Bottom of the lowest band, from local energies, in an orthorhombic lattice with space group Pca2₁

A particle in the infinite continuum has H = −∇² + V, where

V = −2.5 C₁ − 5 C₂ + 6 C₃ + 4 C₄
C₁ = cos y
C₂ = sin x sin y
C₃ = cos x sin y cos z
C₄ = sin 2x sin z

The coordinates are the phases bᵢ·r of the cell's reciprocal basis, so ∇² = ∂x² + 1.5∂y² + 2∂z², with energies in units of ħ²b₁²/2m. Reciprocal vectors G = (h, j, l) have integer entries, and |G|² = h² + 1.5j² + 2l². Bound the least energy E₀, which is measured from V's mean.

Bounds are rounded outwards (lower ones down, upper ones up). Percentages come from the printed numbers.

Term by term V ≥ −(2.5×1 + 5×1 + 6×1 + 4×1) = −17.5, and subdividing the cell proves V ≥ v = −9.84. To improve on E₀ ≥ −9.84, write H = (∇ + ∇S)†·(∇ + ∇S) + ε, with S real and periodic. Here ε = V + ∇²S − |∇S|² is the local energy of exp(−S). The first term is nonnegative and annihilates exp(−S), so min ε ≤ E₀ ≤ max ε (Barta).

Build S from C₁, C₂, C₃ and C₄. Each symmetrized wave C below has −∇²C = tC, so its coefficient in ∇Cᵢ·∇Cⱼ is that in CᵢCⱼ times (tᵢ + tⱼ − t)/2.

wave | t | size at most
C₁ | 1.5 | 1
C₂ | 2.5 | 1
C₃ | 4.5 | 1
C₄ | 6 | 1
C₅ = cos 2x | 4 | 1
C₆ = cos x sin y sin z | 4.5 | 1
C₇ = sin 2x cos z | 6 | 1
C₈ = cos 2y | 6 | 1
C₉ = sin x sin 2y | 7 | 1
C₁₀ = sin 2x cos y sin z | 7.5 | 1
C₁₁ = cos 2z | 8 | 1
C₁₂ = cos x sin 2y cos z | 9 | 1
C₁₃ = cos 2x cos 2y | 10 | 1
C₁₄ = sin x sin y sin 2z | 10.5 | 1
C₁₅ = sin 2x cos 2y cos z | 12 | 1
C₁₆ = cos 2x cos 2z | 12 | 1
C₁₇ = cos 3x sin y sin z | 12.5 | 1
C₁₈ = cos 2y cos 2z | 14 | 1
C₁₉ = cos 4x | 16 | 1
C₂₀ = cos 2x cos 2y cos 2z | 18 | 1
C₂₁ = sin 3x sin y sin 2z | 18.5 | 1
C₂₂ = cos 4x cos 2z | 24 | 1

C₁² = 1/2 + (1/2) C₈, so |∇C₁|² = 3/4 − (3/4) C₈
C₁C₂ = (1/2) C₉, so ∇C₁·∇C₂ = −(3/4) C₉
C₁C₃ = (1/2) C₁₂, so ∇C₁·∇C₃ = −(3/4) C₁₂
C₁C₄ = C₁₀, so ∇C₁·∇C₄ = 0
C₂² = 1/4 − (1/4) C₅ − (1/4) C₈ + (1/4) C₁₃, so |∇C₂|² = 5/8 − (1/8) C₅ + (1/8) C₈ − (5/8) C₁₃
C₂C₃ = (1/4) C₇ − (1/4) C₁₅, so ∇C₂·∇C₃ = (1/8) C₇ + (5/8) C₁₅
C₂C₄ = (1/2) C₆ − (1/2) C₁₇, so ∇C₂·∇C₄ = C₆ + C₁₇
C₃² = 1/8 + (1/8) C₅ − (1/8) C₈ + (1/8) C₁₁ − (1/8) C₁₃ + (1/8) C₁₆ − (1/8) C₁₈ − (1/8) C₂₀, so |∇C₃|² = 9/16 + (5/16) C₅ − (3/16) C₈ + (1/16) C₁₁ + (1/16) C₁₃ − (3/16) C₁₆ + (5/16) C₁₈ + (9/16) C₂₀
C₃C₄ = (1/4) C₁₄ + (1/4) C₂₁, so ∇C₃·∇C₄ = −C₂₁
C₄² = 1/4 − (1/4) C₁₁ − (1/4) C₁₉ + (1/4) C₂₂, so |∇C₄|² = 3/2 − (1/2) C₁₁ + (1/2) C₁₉ − (3/2) C₂₂

For S = s₁C₁ + s₂C₂ + s₃C₃ + s₄C₄, ε has mean −0.75 s₁² − 0.625 s₂² − 0.5625 s₃² − 1.5 s₄², and its terms include C₁ times −2.5 − 1.5 s₁, C₂ times −5 − 2.5 s₂, C₃ times 6 − 4.5 s₃ and C₄ times 4 − 6 s₄.

The coefficients −5/3, −2, 4/3 and 2/3 would make ∇²S cancel V. Tuned for a term-by-term estimate, S = −0.13 C₁ + 0.75 C₃ + 0.56 C₄ gives
ε = −0.79948125 − 2.305 C₁ − 5 C₂ + 2.625 C₃ + 0.64 C₄ − 0.17578125 C₅ + 0.11814375 C₈ + 0.12164375 C₁₁ − 0.14625 C₁₂ − 0.03515625 C₁₃ + 0.10546875 C₁₆ − 0.17578125 C₁₈ − 0.1568 C₁₉ − 0.31640625 C₂₀ + 0.84 C₂₁ + 0.4704 C₂₂.
The waves add up to at most 13.232 in size, so E₀ ≥ −14.04, which is no better than v.

Tuned for the true minimum, S = −0.41 C₁ − 0.69 C₂ + 0.7 C₃ + 0.46 C₄ gives
ε = −1.0166625 − 1.885 C₁ − 3.275 C₂ + 2.85 C₃ + 1.24 C₄ − 0.0936125 C₅ + 0.6348 C₆ + 0.12075 C₇ + 0.1584375 C₈ + 0.42435 C₉ + 0.075175 C₁₁ − 0.4305 C₁₂ + 0.2669375 C₁₃ + 0.60375 C₁₅ + 0.091875 C₁₆ + 0.6348 C₁₇ − 0.153125 C₁₈ − 0.1058 C₁₉ − 0.275625 C₂₀ + 0.644 C₂₁ + 0.3174 C₂₂.
Subdivision proves −5.29 ≤ ε ≤ 5.2 everywhere.

Since min ε is concave in S, it can be maximized numerically, and then proved by subdivision. The listed waves join S in order of their terms' sizes in the last ε above. The shortfall is measured from the upper end of −3.726 ≤ E₀ ≤ −3.725, which Ritz's method and a Schur complement give in 436 fully symmetric functions (the ground state is positive, so it has that symmetry).

waves in S | rounded coefficients of C₁, C₂, C₃, C₄ | E₀ ≥ | relative shortfall | time
C₁, C₂, C₃ and C₄ | −0.40, −0.69, 0.71, 0.46 | −5.29 | 42% | 0.1 s
+ C₆, C₂₁ | −0.57, −0.80, 0.89, 0.45 | −4.78 | 28% | 0.4 s
+ C₁₂, C₁₅, C₁₇ | −0.59, −0.95, 0.94, 0.46 | −4.61 | 24% | 1.3 s
+ C₈, C₉, C₁₃, C₂₀, C₂₂ | −0.67, −1.0, 0.92, 0.51 | −4.33 | 16% | 0.5 s
+ C₅, C₇, C₁₀, C₁₁, C₁₄, C₁₆, C₁₈, C₁₉ | −0.68, −1.1, 0.89, 0.48 | −4.13 | 11% | 0.7 s
+ 22 more from the previous row's ε | −0.70, −1.2, 0.96, 0.50 | −3.98 | 6.8% | 1.4 s

Add one wave to C₁, C₂, C₃ and C₄ and optimize again, for six of the 18 others. C₆ with a rounded coefficient of 0.16 gives E₀ ≥ −4.87 (removing 27% of the shortfall), C₉ with −0.058 gives −5.25 (2.6%) and C₁₇ with 0.069 gives −5.01 (18%). C₁₂, C₁₅ and C₂₁ each remove little or nothing.

Second-order perturbation theory gives −2.5²×(1/2)/1.5 − 5²×(1/4)/2.5 − 6²×(1/8)/4.5 − 4²×(1/4)/6 ≈ −6.250, which is provably too low, by about 68% of |E₀|.